A sum of squares for an Ising model with transverse fields on some sites on a star with six arms

Each site has a spin ½ with Pauli matrices X, Y, Z, and a string is a product of these. Enclose the lowest eigenvalue E₀ of
  (a) H = Z₁Z₂ + Z₁Z₃ + Z₁Z₄ − 2Z₁Z₅ − 2Z₁Z₆ − 2Z₁Z₇ − 2X₁ − 2X₃
  (b) H = −Z₁Z₂ − Z₁Z₃ − Z₁Z₄ − Z₁Z₅ − Z₁Z₆ − Z₁Z₇ − 3X₁ − 2X₄ − 4X₇
  (c) H = Z₁Z₂ + Z₁Z₃ + Z₁Z₄ + Z₁Z₅ + Z₁Z₆ + Z₁Z₇ − 3X₁ − X₂ − X₅

Bounds are rounded outwards (lower ones down, upper ones up). Unless stated otherwise, percentages come from the rounded numbers as printed.

(a) Giving each term its own lowest eigenvalue, E₀ ≥ −13. The aim is to write the energy as a constant plus squares A†A, whose means cannot be negative. H is unchanged by the site permutations (5 6 7), (2 4) and (5 6). Average the ground state over the group that these generate, and write ≃ between operators that then have equal means. Then H ≃ 2Z₁Z₂ + Z₁Z₃ − 6Z₁Z₅ − 2X₁ − 2X₃. In A†A, two strings with real coefficients leave a cross term only if they commute, and a relative factor i reverses that. Take
  A₁ = 2 + Z₁Z₃ − 2X₃
    A₁² = 9 + 4Z₁Z₃ − 8X₃
  A₂ = 4Z₁ + Z₄ − 3Z₅ − iY₁
    A₂†A₂ = 27 + 8Z₁Z₄ − 24Z₁Z₅ − 8X₁ − 6Z₄Z₅ ≃ 27 + 8Z₁Z₂ − 24Z₁Z₅ − 8X₁ − 6Z₂Z₅
Let W = A₁² + A₂†A₂, and compare it with the energy term by term:
operator | coefficient in W | in 4H
Z₁Z₂ | 8 | 8
Z₁Z₃ | 4 | 4
Z₁Z₅ | −24 | −24
X₁ | −8 | −8
X₃ | −8 | −8
Z₂Z₅ | −6 | 0
1 | 9 + 27 = 36 | 0
So 4H ≃ W − 36 + 6Z₂Z₅. As ⟨W⟩ ≥ 0 and no string's mean exceeds 1 in size, E₀ ≥ (−36 − 6)/4 = −21/2 = −10.5.

For an upper bound, take these blocks side by side (unnormalized, with Z = 1 on ↑):
  |↑↓↓⟩ + 7|↓↓↓⟩ on sites 1, 6 and 7, with ⟨X₁⟩ = 7/25, ⟨Z₁⟩ = −24/25, ⟨Z₁Z₆⟩ = ⟨Z₁Z₇⟩ = 24/25
  |↑⟩ on site 2, with ⟨Z₂⟩ = 1
  3|↑⟩ + 2|↓⟩ on site 3, with ⟨X₃⟩ = 12/13, ⟨Z₃⟩ = 5/13
  |↑⟩ on site 4, with ⟨Z₄⟩ = 1
  |↓⟩ on site 5, with ⟨Z₅⟩ = −1
A term's mean is the product of its parts' means in the blocks. This gives ⟨H⟩ = −24/25 + (−24/25)·(5/13) − 24/25 − 2·(−24/25)·(−1) − 2·(24/25) − 2·(24/25) − 2·(7/25) − 2·(12/13) = −3398/325 ≤ −10.4553.

Hence −10.5 ≤ E₀ ≤ −10.4553, a gap of 0.43% of the trial energy's depth below the spectrum's mean (at 0). Numerically (uncertified) E₀ ≈ −10.4719, so the lower bound has 63% of the slack. Of the unrounded lower bound's slack in the ground state, in shares rounded to add up, the squares in turn hold 79%, 21%, and the leftover terms 0%.

(b) Term by term, E₀ ≥ −15. H is unchanged by the site permutations (2 3 5 6) and (2 3). Average the ground state over the group that these generate, and write ≃ between operators that then have equal means. Then H ≃ −4Z₁Z₂ − Z₁Z₄ − Z₁Z₇ − 3X₁ − 2X₄ − 4X₇. Take
  A₁ = 4 − Z₁Z₇ − 4X₇
    A₁² = 33 − 8Z₁Z₇ − 32X₇
  A₂ = 3 − 5X₁ − 4iY₁Z₆
    A₂†A₂ = 50 − 30X₁ − 40Z₁Z₆ ≃ 50 − 30X₁ − 40Z₁Z₂
  A₃ = 2 − Z₁Z₄ − 2X₄
    A₃² = 9 − 4Z₁Z₄ − 8X₄
Let W = 5A₁² + 4A₂†A₂ + 10A₃²:
operator | in W | in 40H
Z₁Z₂ | 4·(−40) = −160 | −160
Z₁Z₄ | 10·(−4) = −40 | −40
Z₁Z₇ | 5·(−8) = −40 | −40
X₁ | 4·(−30) = −120 | −120
X₄ | 10·(−8) = −80 | −80
X₇ | 5·(−32) = −160 | −160
1 | 5·33 + 4·50 + 10·9 = 455 | 0
So 40H ≃ W − 455. As ⟨W⟩ ≥ 0, E₀ ≥ −91/8 = −11.375.

For an upper bound, take these blocks side by side:
  |↑↓↑⟩ + |↑↓↓⟩ + 3|↓↓↑⟩ + 4|↓↓↓⟩ on sites 1, 6 and 7, with ⟨X₁⟩ = 14/27, ⟨Z₁⟩ = −23/27, ⟨X₇⟩ = 26/27, ⟨Z₁Z₆⟩ = 23/27, ⟨Z₁Z₇⟩ = 7/27
  |↓⟩ on site 2, with ⟨Z₂⟩ = −1
  |↓⟩ on site 3, with ⟨Z₃⟩ = −1
  2|↑⟩ + 3|↓⟩ on site 4, with ⟨X₄⟩ = 12/13, ⟨Z₄⟩ = −5/13
  |↓⟩ on site 5, with ⟨Z₅⟩ = −1
This gives ⟨H⟩ = −(−23/27)·(−1) − (−23/27)·(−1) − (−23/27)·(−5/13) − (−23/27)·(−1) − 23/27 − 7/27 − 3·(14/27) − 2·(12/13) − 4·(26/27) = −1316/117 ≤ −11.2478.

Hence −11.375 ≤ E₀ ≤ −11.2478, a gap of 1.1% of the trial energy's depth below the spectrum's mean (at 0). Numerically E₀ ≈ −11.2798, so the lower bound has 75% of the slack. The squares hold 15%, 30%, 55%.

(c) Term by term, E₀ ≥ −11. H is unchanged by the site permutations (3 4 6 7), (2 5) and (3 4). Average the ground state over the group that these generate, and write ≃ between operators that then have equal means. Then H ≃ 2Z₁Z₂ + 4Z₁Z₃ − 3X₁ − 2X₂. Take
  A₁ = 5 − 9X₁ + iZ₁Y₂ + 8iY₁Z₆
    A₁†A₁ = 171 − 90X₁ − 18Y₁Y₂ + 144Z₁Z₆ ≃ 171 − 90X₁ − 18Y₁Y₂ + 144Z₁Z₃
  A₂ = 3Z₁ + 4Z₅ − iY₁ − 3iY₅
    A₂†A₂ = 35 + 24Z₁Z₅ − 6X₁ − 24X₅ + 6Y₁Y₅ ≃ 35 + 24Z₁Z₂ − 6X₁ − 24X₂ + 6Y₁Y₂
Let W = A₁†A₁ + 3A₂†A₂:
operator | in W | in 36H
Z₁Z₂ | 3·24 = 72 | 72
Z₁Z₃ | 144 | 144
X₁ | −90 + 3·(−6) = −108 | −108
X₂ | 3·(−24) = −72 | −72
Y₁Y₂ | −18 + 3·6 = 0 | 0
1 | 171 + 3·35 = 276 | 0
So 36H ≃ W − 276. Thus E₀ ≥ −23/3 ≥ −7.6667.

For an upper bound, take these blocks side by side:
  4|↑↓↓⟩ + |↓↓↓⟩ on sites 1, 6 and 7, with ⟨X₁⟩ = 8/17, ⟨Z₁⟩ = 15/17, ⟨Z₁Z₆⟩ = ⟨Z₁Z₇⟩ = −15/17
  |↑⟩ + 2|↓⟩ on site 2, with ⟨X₂⟩ = 4/5, ⟨Z₂⟩ = −3/5
  |↓⟩ on site 3, with ⟨Z₃⟩ = −1
  |↓⟩ on site 4, with ⟨Z₄⟩ = −1
  |↑⟩ + 2|↓⟩ on site 5, with ⟨X₅⟩ = 4/5, ⟨Z₅⟩ = −3/5
This gives ⟨H⟩ = (15/17)·(−3/5) + (15/17)·(−1) + (15/17)·(−1) + (15/17)·(−3/5) − 15/17 − 15/17 − 3·(8/17) − 4/5 − 4/5 = −38/5 = −7.6.

Hence −7.6667 ≤ E₀ ≤ −7.6, a gap of 0.88% of the trial energy's depth below the spectrum's mean (at 0). Numerically E₀ ≈ −7.6336, so the upper bound has 50% of the slack. The squares hold 69%, 31%.